Building a superpotential for a harmonic trap with a Gaussian plug, one function at a time

In the continuum in three dimensions, H = −½∇² + V(r) (ħ = 1, unit mass), with V(r) = r²/2 + 20e^(−2r²). Bound the lowest level E with ℓ = 0 and with ℓ = 1 by factorizing H. Errors are relative to the kinetic energy.

Bounds are rounded outwards (lower ones down, upper ones up). Errors come from the printed numbers, unless stated otherwise.

For ℓ = 0 and any φ(r), let A = d/dr − 1/r + φ. On reduced radial functions H = ½A†A + L, where L = V + ½(φ′ + 2φ/r − φ²), so E ≥ inf L (Barta), as A†A ≥ 0. If the solution of Au = 0 has a finite norm and energy, it gives the upper bound ⟨L⟩. Maximizing inf L is a convex problem. Of 33 candidate terms, each step adds the one that does best and can be rounded and proved in interval arithmetic, with near ties going to the shorter formula. A few of the others, picked by rank, are compared with it, using unrounded and uncertified optima. The tables give each step's bounds, L at a few radii, and the time to round and prove the lower bound. Errors are measured from the middle of the node count's interval.

1. Alone, r leaves an error of 136%. Using r/√(25 + r²) instead would make it about the same, and using r/(25 + r²) instead would make it 1.1 times as large. With φ = 0.6r, L = 0.9 + 0.32r² + 20e^(−2r²) ≥ 1.832, tightest at r ≈ 1.6. Here u = r exp(−0.3r²).
2. Adding r e^(−2r) removes 85% of the error. That gain would be 98% as large with r e^(−r²), under 1% with e^(−r) and under 1% with a constant. With φ = 0.87r − 12.4r e^(−2r), L = 1.305 + 0.12155r² − 18.6e^(−2r) + 12.4r e^(−2r) + 10.788r²e^(−2r) − 76.88r²e^(−4r) + 20e^(−2r²) ≥ 2.578, tightest at r ≈ 1.5 and 2.4. Here u = r exp(−0.435r² − 3.1e^(−2r) − 6.2r e^(−2r)).
3. Adding a constant removes 48% of the error. That gain would be 101% as large with √(0.5 + r) (a longer formula, which leaves nearly the same error), 84% with r e^(−r²) and 4.2% with r/√(1 + r²). With φ = 0.4r − 20r e^(−2r) + 1.114, L = 1.114/r − 0.020498 − 0.4456r + 0.42r² − 30e^(−2r) + 42.28r e^(−2r) + 8r²e^(−2r) − 200r²e^(−4r) + 20e^(−2r²) ≥ 2.64, tightest at r ≈ 1.3 and 2.1.
4. Adding r/(0.25 + r²) removes 41% of the error. That gain would be 39% as large with r e^(−r²). The term r drops out. With φ = −3r e^(−2r) + 4.43 − 6.674r/(0.25 + r²), L = 4.43/r − 9.81245 + 0.5r² − 10.011/(0.25 + r²) + 29.56582r/(0.25 + r²) − 15.597138r²/(0.25 + r²)² − 4.5e^(−2r) + 16.29r e^(−2r) − 20.022r²e^(−2r)/(0.25 + r²) − 4.5r²e^(−4r) + 20e^(−2r²) ≥ 2.668, tightest at r ≈ 1.4 and 2.2.
5. Adding r e^(−r²) removes 44% of the error. That gain would be 57% as large with 1/(1 + r). With φ = 48r e^(−2r) + 7.9 − 17.65r/(0.25 + r²) − 4.38r e^(−r²), φ′ = (48 − 96r)e^(−2r) + 70.6(1 + 2r)(2r − 1)/(1 + 4r²)² + 4.38(2r² − 1)e^(−r²) and L ≥ 2.686, tightest at r ≈ 1.3 and 2.0.

A validated node count gives 2.70846 < E < 2.70847, with a kinetic energy near 0.643.
step | lower | error | upper | error | L(0.7) | L(1.3) | L(1.7) | L(2.2) | L(3) | time
1 | 1.832 | 136% | 3.92 | 188% | 8.563 | 2.122 | 1.887 | 2.450 | 3.780 | 4 ms
2 | 2.578 | 20% | 2.749 | 6.3% | 5.437 | 2.645 | 2.594 | 2.586 | 2.681 | 20 ms
3 | 2.64 | 11% | 2.7153 | 1.1% | 3.879 | 2.642 | 2.678 | 2.643 | 3.201 | 20 ms
4 | 2.668 | 6.3% | 2.7112 | 0.43% | 3.049 | 2.671 | 2.692 | 2.669 | 3.092 | 40 ms
5 | 2.686 | 3.5% | 2.7095 | 0.16% | 2.960 | 2.689 | 2.700 | 2.699 | 2.750 | 60 ms

Refitting without one term multiplies the final unrounded error by 1.8 (r e^(−2r)), 10 (a constant), 2.7 (r/(0.25 + r²)) and 1.9 (r e^(−r²)). At step 5 the dual optimum (uncertified), the lowest-energy distribution that these terms can't rule out, puts probabilities 0.0258, 0.2617, 0.7076 and 0.0049 at r ≈ 0.4742, 1.278, 1.946 and 3.583. Its ⟨r⟩ ≈ 1.74 and ⟨V⟩ ≈ 2.12 compare with the true 1.76 and 2.07.

For ℓ = 1, L = V + ½(φ′ + 4φ/r − φ²).

1. Alone, r leaves an error of 51%. Using r/√(25 + r²) instead would make it 1.1 times as large, and using r/(25 + r²) instead would make it 1.2 times as large. With φ = 0.9r, L = 2.25 + 0.095r² + 20e^(−2r²) ≥ 2.584, tightest at r ≈ 1.7. Here u = r² exp(−0.45r²).
2. Adding r e^(−r²) removes 83% of the error. That gain would be 92% as large with r e^(−2r). With φ = 0.82r − 3.5r e^(−r²), L = 2.05 + 0.1638r² − 8.75e^(−r²) + 6.37r²e^(−r²) + 20e^(−2r²) − 6.125r²e^(−2r²) ≥ 3.006, tightest at r ≈ 1.2 and 2.1. Here u = r² exp(−0.41r² − 1.75e^(−r²)).
3. Adding r/(0.25 + r²) removes 32% of the error. That gain would be 96% as large with r e^(−2r). With φ = r − 2r e^(−r²) − 0.754r/(0.25 + r²), L = 2.5 − 1.885/(0.25 + r²) + 0.754r²/(0.25 + r²) + 0.469742r²/(0.25 + r²)² − 5e^(−r²) + 4r²e^(−r²) − 1.508r²e^(−r²)/(0.25 + r²) + 20e^(−2r²) − 2r²e^(−2r²) ≥ 3.034, tightest at r ≈ 1.4 and 2.3.

A validated node count gives 3.09268 < E < 3.09269, with a kinetic energy near 0.998.
step | lower | error | upper | error | L(0.8) | L(1.4) | L(1.8) | L(2.3) | L(3) | time
1 | 2.584 | 51% | 3.587 | 50% | 7.872 | 2.833 | 2.588 | 2.753 | 3.105 | 3 ms
2 | 3.006 | 8.7% | 3.1000 | 0.73% | 4.162 | 3.056 | 3.047 | 3.042 | 3.530 | 20 ms
3 | 3.034 | 5.9% | 3.1018 | 0.91% | 4.650 | 3.035 | 3.062 | 3.035 | 3.083 | 30 ms

At step 2 the dual optimum (uncertified), the lowest-energy distribution that these terms can't rule out, puts probabilities 0.23 and 0.77 at r ≈ 1.21 and 2.06. Its ⟨r⟩ ≈ 1.86 and ⟨V⟩ ≈ 2.05 compare with the true 1.84 and 2.09.

These factorizations alone put the excitation energy between 0.324 and 0.414.